²⁰⁵Pb in the i13/2–p3/2–f5/2–p1/2 shell model with a contact force

²⁰⁵Pb is modelled as 23 neutrons outside an inert ¹⁸²Pb core, in the finite basis of the orbits 0i13/2, 2p3/2, 1f5/2 and 2p1/2 at ε = 0, 0.7, 1 and 1.6 MeV. They interact only through the contact force −C b³ δ(r₁ − r₂), for oscillator orbitals of length b, with C = 80 MeV. Bound the ground-state energy E, the lowest of 198 levels.

Bounds are rounded outwards (lower ones down, upper ones up). Gaps come from the printed numbers, and each set of other percentages is rounded to sum to 100%, counting any unlisted rest.

Some diagonal elements of the interaction V, in MeV:
p3/2–p3/2, J = 0, 2: −2.32, −0.46
p3/2–f5/2, J = 1…4: 0, −0.15, 0, −0.49
p3/2–p1/2, J = 1, 2: 0, −0.93
f5/2–f5/2, J = 0, 2, 4: −2.07, −0.47, −0.20
f5/2–p1/2, J = 2, 3: −0.51, 0
p1/2–p1/2, J = 0: −1.16
Between J = 0 pairs in i13/2, p3/2, f5/2, p1/2, V ≈ [−3.76, −1.02, −1.49, −0.72; −1.02, −2.32, −1.05, −1.64; −1.49, −1.05, −2.07, −0.74; −0.72, −1.64, −0.74, −1.16].

Average over all determinants of (i13/2)¹⁴ (p3/2)⁴ (f5/2)⁵. Pair counts times means of the unrounded V are 91·(−0.2891) for i13/2–i13/2, 56·(−0.1363) for i13/2–p3/2, 70·(−0.1621) for i13/2–f5/2, 6·(−0.7719) for p3/2–p3/2, 20·(−0.2144) for p3/2–f5/2 and 10·(−0.4145) for f5/2–f5/2. With Σε = 7.8, this centroid gives E ≤ −50.55.

H is the sum over 253 pairs of V + (ε₁ + ε₂)/22, whose lowest eigenvalues are at least −5.836 (J = 0⁺), −2.308 (J = 0⁺), −1.875 (J = 2⁺), −0.980 (J = 0⁺), −0.911 (J = 2⁺), −0.817 (J = 4⁺) and −0.532 (J = 7⁻). So E ≥ 253·(−5.836) ≥ −1476.51. By Sasaki's bound one pair state holds at most (23 − 1)/2 = 11 pairs, so filling the multiplets gives E ≥ 11·(−5.836) + 11·(−2.308) + 55·(−1.875) + 11·(−0.980) + 55·(−0.911) + 99·(−0.817) + 11·(−0.532) ≥ −340.33.

Minimizing ⟨H⟩ over two-body density matrices that obey necessary conditions gives a lower bound. Coupled to good angular momentum, the matrix has 67 entries. D, Q and G require ⟨O†O⟩ ≥ 0 for O = aa, a†a† and a†a, and T1 and T2 require ⟨O†O + OO†⟩ ≥ 0 for a†a†a† and a†a†a, in blocks labelled by the rank and parity of O. Where a row's optimum clearly violates a block not yet imposed, one is named.
conditions | blocks, largest size | E ≥ | gap | violated eigenvalue | time
D | 15, 6 | −1476.40 | 38127% | G(1⁺): −27 | 30 ms
DQ | 30, 6 | −65.34 | 297% | G(1⁺): −0.18 | 60 ms
DG | 35, 9 | −56.80 | 68% | Q(0⁺): −0.69 | 0.1 s
DQG | 50, 9 | −56.66 | 64% | T2(1/2⁻): −0.0034 | 0.1 s
+T1 | 80, 16 | −56.66 | 64% | T2(1/2⁻): −0.0034 | 0.3 s
+T2 | 115, 50 | −56.65 | 64% | – | 2 s
From above, Hartree–Fock (0.2 s) gives −51.51 and diagonalization in the better parity sector (111 states, 0.1 s) gives −54.28. So −56.65 ≤ E ≤ −54.28 MeV, with the lower bound from the +T2 row, whose own certificate isn't printed. Gaps to that upper bound are shares of 3.73 MeV, the trial state's gain below the centroid.

In the trial state, the DQG certificate's squares make up its gap of 2.38 MeV (G 100%, Q under 1%). Of its 20 G blocks, these matter most. Listed, from unrounded values, are the lowest eigenvalue at the DQ optimum, the MeV lost if the block is dropped, its squares' value in the trial state, and the main transitions in its leading square.
block | eigenvalue | loss | value | transitions
(1⁺) | −0.18 | 0.53 | 0.69 | 68% i13/2→i13/2, 16% p3/2→p3/2, 7% p1/2→p1/2
(3⁺) | −0.16 | 0.12 | 0.72 | 88% i13/2→i13/2, 6% p3/2→p3/2
(9⁺) | −0.09 | 0.013 | <0.001 | 100% i13/2→i13/2

The orbits' occupations (uncertified), and the number of pairs in the fullest J = 0 state, with I the total spin:
optimum | i13/2 | p3/2 | f5/2 | p1/2 | pairs | ⟨I²⟩
DQ | 12.78 | 3.45 | 5.14 | 1.63 | 3.75 | −69.5
DQG | 12.93 | 3.58 | 4.86 | 1.63 | 2.17 | 0.0
+T1 | 12.93 | 3.58 | 4.86 | 1.63 | 2.17 | 0.0
+T2 | 12.92 | 3.58 | 4.87 | 1.63 | 2.17 | 0.0
Hartree–Fock | 14.00 | 3.99 | 3.12 | 1.89 | 1.00 | 8.9
diagonalization | 13.24 | 3.69 | 4.37 | 1.70 | 1.67 | 8.8
The +T2 optimum is still no state, as an odd number of nucleons has ⟨I²⟩ ≥ 3/4.

The lowest level of each of these spins, with the same H, has these two lower bounds and upper bound:
I | DQG | +T2 | E ≤
1/2 | −56.65 | −56.64 | −53.83
3/2 | −56.62 | −56.58 | −53.12
5/2 | −56.57 | −56.48 | −54.28
7/2 | −56.48 | −56.34 | −50.80
9/2 | −56.34 | −56.13 | −50.91
11/2 | −56.17 | −55.87 | −50.13
13/2 | −55.92 | −55.54 | −53.53
These figures can't order I = 1/2, 3/2, 7/2, 9/2, 11/2 or 13/2 against I = 5/2.